Moment hierarchy for the transverse-field Ising antiferromagnet on the J₁–J₂ kagome lattice, J = (1, 0.4), h = 1

Spins 1/2 with Pauli matrices X, Y, Z sit on the infinite J₁–J₂ kagome lattice. Its 2D cell has three sites (A1 to A3), and A2(1,−1) is A2 shifted by (1,−1) cells. Each cell's twelve bonds form two symmetry classes:
class 1, J₁ = 1: A1–A2, A1–A2(1,−1), A1–A3, A1–A3(0,−1), A2–A3, A2–A3(−1,0) (first neighbours, making a connected net)
class 2, J₂ = 0.4: A1–A2(1,0), A1–A2(0,−1), A1–A3(−1,0), A1–A3(1,−1), A2–A3(0,−1), A2–A3(−1,1) (second neighbours, making separate nets)
H = Σ J ZᵢZⱼ − h Σ Xᵢ counts each bond once, with h = 1. Bound the ground-state energy per site, e.

Bounds and proved ranges are rounded outwards (lower ends down, upper ends up). Gaps and percentages come from the printed numbers.

Let z₁, z₂ be the means of ⟨ZZ⟩ over each class and x that of ⟨X⟩ over the sites. Then e = 2z₁ + 0.8 z₂ − x. A site's X term anticommutes with its half of its bonds, of norm 2.8. Their squares add, so e ≥ −√(1² + 2.8²) ≥ −2.9733.

Any state bounds e from above. These repeat a unit along the given cell vectors, perhaps with commuting or disjoint gates on top, so that interval arithmetic can evaluate them on the infinite lattice.
optimized unit | repeated by | e ≤
three unentangled spins | (1,0) (0,1) | −1.3857
three spins with 12 commuting gates exp(−iθSᶻSᶻ), one a bond, in local axes | (1,0) (0,1) | −1.4187
two 12-site clusters | (2,0) (2,−4) | −1.4119
one 12-site cluster joined by two 4-site gates | (2,0) (0,2) | −1.4242

The matrix ⟨P†Q⟩ over any list of operators is positive semidefinite in every state. A ground state averaged over symmetries keeps its energy, so entries can be equated under translations and 12 point operations, and many vanish or coincide by spin symmetries and time reversal. Optimizing over the remaining entries, or moments, is a semidefinite program, whose dual certificate is verified in interval arithmetic. The list is centred on A1, with 1 included, and reach is the sum of an operator's sites' distances from the centre, in bonds. For example, with A1, A2, A2(1,0), A3 as sites 0 to 3, the matrix's real part includes
P \ Q | Z₀ | Z₁ | Z₂ | Z₃ | iY₀
Z₀ | 1 | z₁ | z₂ | z₁ | x
Z₁ | z₁ | 1 | ⟨Z₁Z₂⟩ | z₁ | 0
Z₂ | z₂ | ⟨Z₁Z₂⟩ | 1 | z₁ | 0
Z₃ | z₁ | z₁ | z₁ | 1 | 0
iY₀ | x | 0 | 0 | 0 | 1

rung | operators added (how many) | moments | e ≥ | relative gap to −1.4242 | uncertified z₁, z₂, x | seconds
1 | X, Y, Z to reach 1 (27); H's own bond strings to reach 1 (8) | 35 | −1.6341 | 15% | −0.42, −0.42, 0.46 | <0.1
2 | X, Y, Z to reach 3 (201); H's own bond strings to reach 3 (54) | 391 | −1.5551 | 9.2% | −0.33, −0.33, 0.63 | 0.3
3 | other Pauli strings on bonds to reach 2 (144) | 1384 | −1.4650 | 2.9% | −0.30, −0.28, 0.64 | 2
4 | H's own bond strings to reach 4 (90); other Pauli strings on bonds to reach 4 (720) | 4678 | −1.4562 | 2.2% | −0.30, −0.28, 0.64 | 55

Starting from rung 3's −1.4650, each group of operators is either dropped or extended by one shell, and the extensions' gains were used to choose rung 4:
operators | e ≥ if dropped | next reach (how many) | moments | e ≥ if extended
X, Y, Z | −1.4888 | 4 (351) | 1904 | −1.4643
H's own bond strings | −1.5856 | 4 (90) | 1585 | −1.4643
other Pauli strings on bonds | −1.5551 | 3 (432) | 3037 | −1.4576
Dropping H's own bond strings costs most, 0.1206 or 296% of that rung's gap. Of the extensions that were run, that of other Pauli strings on bonds gains most, 0.0074 or 18% of that rung's gap.

Rung 4 raises the −2.9733 found by hand to −1.4562, with a separate certificate that isn't printed. So −1.4562 ≤ e ≤ −1.4242, which is 0.0385 to 0.0705 below the unentangled state's −1.3857. Diagonalizing 12 sites with periods (2,0) (0,2) gives an uncertified −1.4590, which the lower bound rules out for the infinite lattice. Minimizing and maximizing a mean under rung 3 and e ≤ −1.4242 bounds it too.
symmetry-averaged mean | rung 4, uncertified | best trial state | proved range
z₁ | −0.297 | −0.294 | −0.330 to −0.236
z₂ | −0.275 | −0.259 | −0.329 to −0.161
x | 0.641 | 0.630 | 0.509 to 0.778
ZZ on A1–A1(1,0) (2 steps) | 0.509 | not run | 0.265 to 0.705
ZZ on A1–A1(0,1) (2 steps) | 0.500 | not run | 0.289 to 0.675
ZZ on A1–A1(1,−2) (3 steps) | 0.434 | not run | −0.138 to 0.735
ZZ on A1–A2(2,0) (3 steps) | −0.232 | not run | not run
ZZ on A1–A3(0,2) (4 steps) | −0.198 | not run | not run

At other values of h, rung 3 and a state with commuting gates, its repeating unit and angles chosen afresh for each row, give these bounds, beside the rung's uncertified means:
h | e ≥ | e ≤ | relative gap | z₁ | z₂ | x | ZZ on A1–A1(1,0)
0.25 | −1.0446 | −1.0268 | 1.7% | −0.33 | −0.33 | 0.47 | 0.63
0.5 | −1.1706 | −1.1397 | 2.7% | −0.32 | −0.32 | 0.53 | 0.60
0.75 | −1.3109 | −1.2705 | 3.2% | −0.31 | −0.30 | 0.59 | 0.56
1.25 | −1.6325 | −1.5841 | 3.1% | −0.28 | −0.25 | 0.70 | 0.46
1.5 | −1.8137 | −1.7669 | 2.6% | −0.26 | −0.21 | 0.76 | 0.38
2 | −2.2239 | −2.1884 | 1.6% | −0.18 | −0.11 | 0.88 | 0.16